Casimir bounds for spins 1 and 3/2 on a centred wheel with 11 spokes

Sites 1…11 have spin s = 3/2; site 12 has spin s = 1. H = Σ J Sᵢ·Sⱼ over 22 bonds:
J = 1 on 1–2, 1–11, 2–3, 3–4, 4–5, 5–6, 6–7, 7–8, 8–9, 9–10, 10–11
J = −1 on 1–12, 2–12, 3–12, 4–12, 5–12, 6–12, 7–12, 8–12, 9–12, 10–12, 11–12
Bound E₀, the lowest of its 1.3×10⁷ energies, by splitting H into solvable pieces.

Bounds are rounded outwards (lower ones down, upper ones up). Gaps, the slack and its shares come from the printed numbers.

If H is a sum of pieces, E₀ is at least the sum of their lowest eigenvalues. S(A) sums the spins on the sites A, so S(A)² = Σ s(s+1) + 2Σ Sᵢ·Sⱼ. Two such spins of sizes a and b, coupled to c (written a ⊗ b → c), have S(A)·S(B) = [c(c+1) − a(a+1) − b(b+1)]/2. Images are under the 22 symmetries generated by (2 11)(3 10)(4 9)(5 8)(6 7) and (1 2 3 4 5 6 7 8 9 10 11).

Minimizing each bond, E₀ ≥ −11×(3/2)×(3/2 + 1) − 11×1×(3/2) = −57.75. That would need S₁·S(2,11) = −2×3.75 = −7.5, below its minimum −6.

A star is a site with some of its neighbours. A linear program shares the couplings among stars:
  0.5 S₁·S(2,11) ≥ −0.5×(3/2)×(3 + 1) = −3 [11 images]
  −S₁·S₁₂ ≥ −(3/2)×1 = −1.5 [11 images]
Pairs in several pieces get their full J: 2×0.5 = 1 on 1–2 (and pairs equivalent by symmetry). So E₀ ≥ −11×3 − 11×1.5 = −49.5. Triangles such as S(1,2,12)² gain nothing. Bicliques such as S(1,3)·S(2,12) gain nothing.

S(A)², S(B)² and S(A)·S(B) commute, so mixed pieces are solvable too, bonded or not:
  −(53/125) S₁₂·S(1…11) + (3/50) S(1…11)² is least at 1 ⊗ 7/2 → 9/2: −(53/125)×(7/2) + (3/50)×(63/4) = −539/1000
  −(49/500) S(1,2,3)·S(5,10,12) + (19/250) S(1,2,3)² + (9/500) S(5,10,12)² is least at 1/2 ⊗ 1 → 3/2: −(49/500)×(1/2) + (19/250)×(3/4) + (9/500)×2 = 11/250 [11 images]
  −(13/500) S(1,12)·S(3,4,5,6) + (1/250) S(1,12)² + (2/125) S(3,4,5,6)² is least at 5/2 ⊗ 2 → 9/2: −(13/500)×5 + (1/250)×(35/4) + (2/125)×6 = 1/1000 [22 images]
  −(13/250) S(1,12)·S(3,6,7,10) + (1/40) S(1,12)² + (2/125) S(3,6,7,10)² is least at 5/2 ⊗ 4 → 13/2: −(13/250)×10 + (1/40)×(35/4) + (2/125)×20 = 3/160 [11 images]
  −(17/250) S₁·S(3,10,12) + (2/125) S(3,10,12)² is least at 3/2 ⊗ 3 → 9/2: −(17/250)×(9/2) + (2/125)×12 = −57/500 [11 images]
  (22/125) S₁·S(2,11) + (11/250) S(2,11)² is least at 3/2 ⊗ 3 → 3/2: (22/125)×(−6) + (11/250)×12 = −66/125 [11 images]
Pairs in several pieces get their full J: 2×22/125 + 2×19/125 + 3/25 + 7×4/125 = 1 on 1–2; 19/125 + 3/25 + 11/125 + 4×4/125 − 2×13/500 − 2×13/250 − 2×17/250 − 2×49/500 = 0 on 1–3; 3/25 + 4×4/125 − 2×13/500 − 2×49/500 = 0 on 1–4, 1–5; 3/25 + 9/250 − 2×13/500 − 2×13/250 = 0 on 1–6; 1/20 + 2×9/250 + 2×4/125 + 2×1/125 − 8×13/500 − 4×13/250 − 17/250 − 3×49/500 − 53/125 = −1 on 1–12 (and pairs equivalent by symmetry). Subtract the squares' s(s+1) terms, (737/1000)×2 + (7359/1000)×(15/4) = 116281/4000. So E₀ ≥ −539/1000 + 11×11/250 + 22×1/1000 + 11×3/160 − 11×57/500 − 11×66/125 − 116281/4000 = −35959/1000.

Any state's mean energy bounds E₀ from above. A collinear state with 2, 4, 6, 8, 10 down frustrates 1–11, 2–12, 4–12, 6–12, 8–12, 10–12 and gives −10×2.25 − 6×1.5 + 5×1.5 + 2.25 = −21.75. In a coupled state Sᵢ acts as gᵢS(A) (projection theorem), with g = 1 at first. Joining A to B adds the energy K times the product S(A)·S(B), where K = Σ J gᵢgⱼ over the bonds between them:
  Align S(1,3) to 3: g = 1/2.
  Align S(9,11) to 3: g = 1/2.
  S(1,3) with S₂, 3 ⊗ 3/2 → 3/2: product (3.75 − 12 − 3.75)/2 = −6, K = 2×1×(1/2) = 1, energy −6; g scales by (12 − 6)/3.75 = 8/5 and −3/5.
  S(9,11) with S₁₀, 3 ⊗ 3/2 → 3/2: product (3.75 − 12 − 3.75)/2 = −6, K = 2×1×(1/2) = 1, energy −6; g scales by (12 − 6)/3.75 = 8/5 and −3/5.
  S(1,2,3) with S₅, 3/2 ⊗ 3/2 → 3: product (12 − 3.75 − 3.75)/2 = 2.25, K = 0, energy 0; g scales by 1/2 and 1/2.
  S(1,2,3,5) with S₄, 3 ⊗ 3/2 → 3/2: product (3.75 − 12 − 3.75)/2 = −6, K = 1×(2/5) + 1×(1/2) = 0.9, energy −5.4; g scales by (12 − 6)/3.75 = 8/5 and −3/5.
  S(1…5) with S₇, 3/2 ⊗ 3/2 → 3: product (12 − 3.75 − 3.75)/2 = 2.25, K = 0, energy 0; g scales by 1/2 and 1/2.
  S(1…5,7) with S₆, 3 ⊗ 3/2 → 3/2: product (3.75 − 12 − 3.75)/2 = −6, K = 1×(2/5) + 1×(1/2) = 0.9, energy −5.4; g scales by (12 − 6)/3.75 = 8/5 and −3/5.
  S(1…7) with S(9,10,11), 3/2 ⊗ 3/2 → 3: product (12 − 3.75 − 3.75)/2 = 2.25, K = 1×(64/125)×(4/5) = 0.4096, energy 0.9216; g scales by 1/2 and 1/2.
  S(1…7,9,10,11) with S₈, 3 ⊗ 3/2 → 3/2: product (3.75 − 12 − 3.75)/2 = −6, K = 2×1×(2/5) = 0.8, energy −4.8; g scales by (12 − 6)/3.75 = 8/5 and −3/5.
  S(1…11) with S₁₂, 3/2 ⊗ 1 → 5/2: product (8.75 − 3.75 − 2)/2 = 1.5, K = −2×1×(256/625) − 1×(−192/625) − 1×(−48/125) − 1×(64/125) − 2×1×(−12/25) − 3×1×(16/25) − 1×(−3/5) = −1, energy −1.5.
So E₀ ≤ −2×6 − 2×5.4 + 0.9216 − 4.8 − 1.5 = −28.1784, with S = 5/2.

method | certified E₀ | relative gap to −31.189
22 bonds | ≥ −57.750 | 85%
+ 2080 stars | ≥ −49.500 | 59%
+ 11 triangles | ≥ −49.500 | 59%
+ 11 bicliques | ≥ −49.500 | 59%
67 pieces as above | ≥ −35.959 | 15%
best mixed pieces found on pairs, ≤ 6 connected sites, stars or bicliques (0.1 s) | ≥ −35.884 | 15%
SDP, ⟨O†O⟩ ≥ 0 for O linear in the spins (6 moments, <0.1 s) | ≥ −42.386 | 36%
SDP, O quadratic (132 moments, 0.2 s) | ≥ −32.023 | 2.7%
collinear | ≤ −21.750 | 30%
coupled | ≤ −28.178 | 9.7%
matrix-product state (80 multiplets kept, S = 5/2, 4 s) | ≤ −31.189 | 0

Uncertified ⟨Sᵢ·Sⱼ⟩, averaged over images, in the matrix-product state (coupled state in brackets): −2.70 (−2.43) on 1–2, 0.14 (0.14) on 1–12. The last split's slack, −31.189 + 35.959 = 4.77, divides among its pieces by how far their means in that state (from unrounded correlations) exceed their minima:
piece | mean | minimum | share with images
−0.098 S(1,2,3)·S(5,10,12) + 0.076 S(1,2,3)² + 0.018 S(5,10,12)² | 0.185 | 0.044 | 33%
−0.052 S(1,12)·S(3,6,7,10) + 0.025 S(1,12)² + 0.016 S(3,6,7,10)² | 0.116 | 3/160 | 22%
−0.026 S(1,12)·S(3,4,5,6) + 0.004 S(1,12)² + 0.016 S(3,4,5,6)² | 0.035 | 0.001 | 16%
−0.068 S₁·S(3,10,12) + 0.016 S(3,10,12)² | −0.054 | −0.114 | 14%
0.176 S₁·S(2,11) + 0.044 S(2,11)² | −0.473 | −0.528 | 13%
−0.424 S₁₂·S(1…11) + 0.06 S(1…11)² | −0.41 | −0.539 | 3%
Rounding makes the shares total 101%.